The spin of six strongly repelling electrons on a seven-site cluster with 15 bonds

The seven sites have one orbital each, and the 15 bonds are 1–2–…–7, 1–4, 1–5, 1–7, 2–6, 2–7, 3–6, 3–7, 4–7 and 5–7. The Hamiltonian is H = −t Σ hᵢⱼ + U Σ nᵢ↑nᵢ↓, where hᵢⱼ = Σσ (c†ᵢσ cⱼσ + h.c.) hops along a bond. Here t = 1, so energies are in units of t.

This finite Hubbard model holds six electrons, and E(S) is its lowest energy with total spin S. Which spin does the ground state have at large U, and from which U on can that be proved?

Each U that suffices for the proof is rounded up, as are bounds marked ≤. Ratios come from the printed numbers.

The one-electron levels are −4.3723, −1, 0 (twice), 1.3723 and 2 (twice). The fully polarized state fills the lowest six, for an energy of −2.0000 at any U. There is one hole, and the product of the matrix elements −t is negative around the loop through sites 1, 2 and 7, so Nagaoka's sign condition fails. Let T be the hopping, P project on states with no doubly occupied site, and Q = 1 − P. At U = ∞ only PTP is left.

S | multiplets in P | in Q | lowest of T | lowest of PTP
0 | 35 | 455 | −10.7446 | −3.03094
1 | 63 | 525 | −10.7446 | −3.07567
2 | 35 | 105 | −8.3723 | −2.71367
3 | 7 | 0 | −2.0000 | −2.00000

The triplet wins at U = ∞, and since that state feels no repulsion, its energy E* ≈ −3.07567 is an upper bound at every U. For another spin, let γ be the height of PTP above E*, and κ the depth of T below E*, so that Q(H − E*)Q ≥ U − κ. With B = QTP, the Schur complement shows that this spin lies above E* once U > κ + ‖B(PTP − E*)⁻¹B†‖, and more crudely once U > κ + ‖B‖²/γ. For S = 0 the crude value is about 7.6689 + 29.53/0.04473. Keeping all of QHQ gives the exact U at which the spin passes E*. Each value is rounded up and verified (0.1 s in all), and covers every larger U. S = 3 has no states in Q, and stays above E*.

S | κ | γ | ‖B‖² | U that suffices: crude | with the resolvent | with all of QHQ
0 | 7.6689 | 0.04473 | 29.53 | 668 | 547 | 539
2 | 5.2966 | 0.36200 | 18.13 | 55.4 | 55.1 | 48.7

So the ground state is a triplet for every U ≥ 539. The crude test asks for 1.24 times that, and the resolvent for 1.01 times. The triplet's own energy is lower at finite U, and an upper bound found at one U holds for all smaller U. Using it in place of E* extends the proof a step at a time.

from U | E(1) ≤ | first other spin to reach it | proved down to U
539 | −3.1189 | 0 | 274
274 | −3.1606 | 0 | 186
186 | −3.2006 | 0 | 142
142 | −3.2391 | 0 | 116
116 | −3.2755 | 0 | 97.9
97.9 | −3.3122 | 0 | 85
85 | −3.3478 | 0 | 75.4
75.4 | −3.3820 | 0 | 68

Together these prove S = 1 for all U ≥ 68, where we stop. Uncertified values of E(S) − E*, for the spins that depend on U, are:

U | S = 0 | S = 1 | S = 2
10 | −2.075 | −2.094 | −1.223
20 | −1.102 | −1.115 | −0.490
50 | −0.430 | −0.459 | 0.009
100 | −0.195 | −0.232 | 0.184
200 | −0.075 | −0.116 | 0.272
500 | −0.003 | −0.047 | 0.326
1000 | 0.021 | −0.023 | 0.344

Other electron numbers N < 7 go the same way.

N | E* | other S | κ | γ | ‖B‖² | U with the resolvent | with all of QHQ
2 | −7.2612 (S = 0) | 1 | −1.8889 | 1.8889 | 0.00 | 0 | 0
3 | −7.1933 (S = 1/2) | 3/2 | −1.8210 | 1.8210 | 0.00 | 0 | 0
4 | −6.6662 (S = 0) | 1 | 3.0784 | 0.2347 | 20.88 | 80 | 73.2
4 | the same | 2 | −1.2939 | 1.2939 | 0.00 | 0 | 0
5 | −5.3450 (S = 3/2) | 1/2 | 5.3996 | 0.1415 | 25.61 | 179 | 171
5 | the same | 5/2 | −1.3450 | 1.3450 | 0.00 | 0 | 0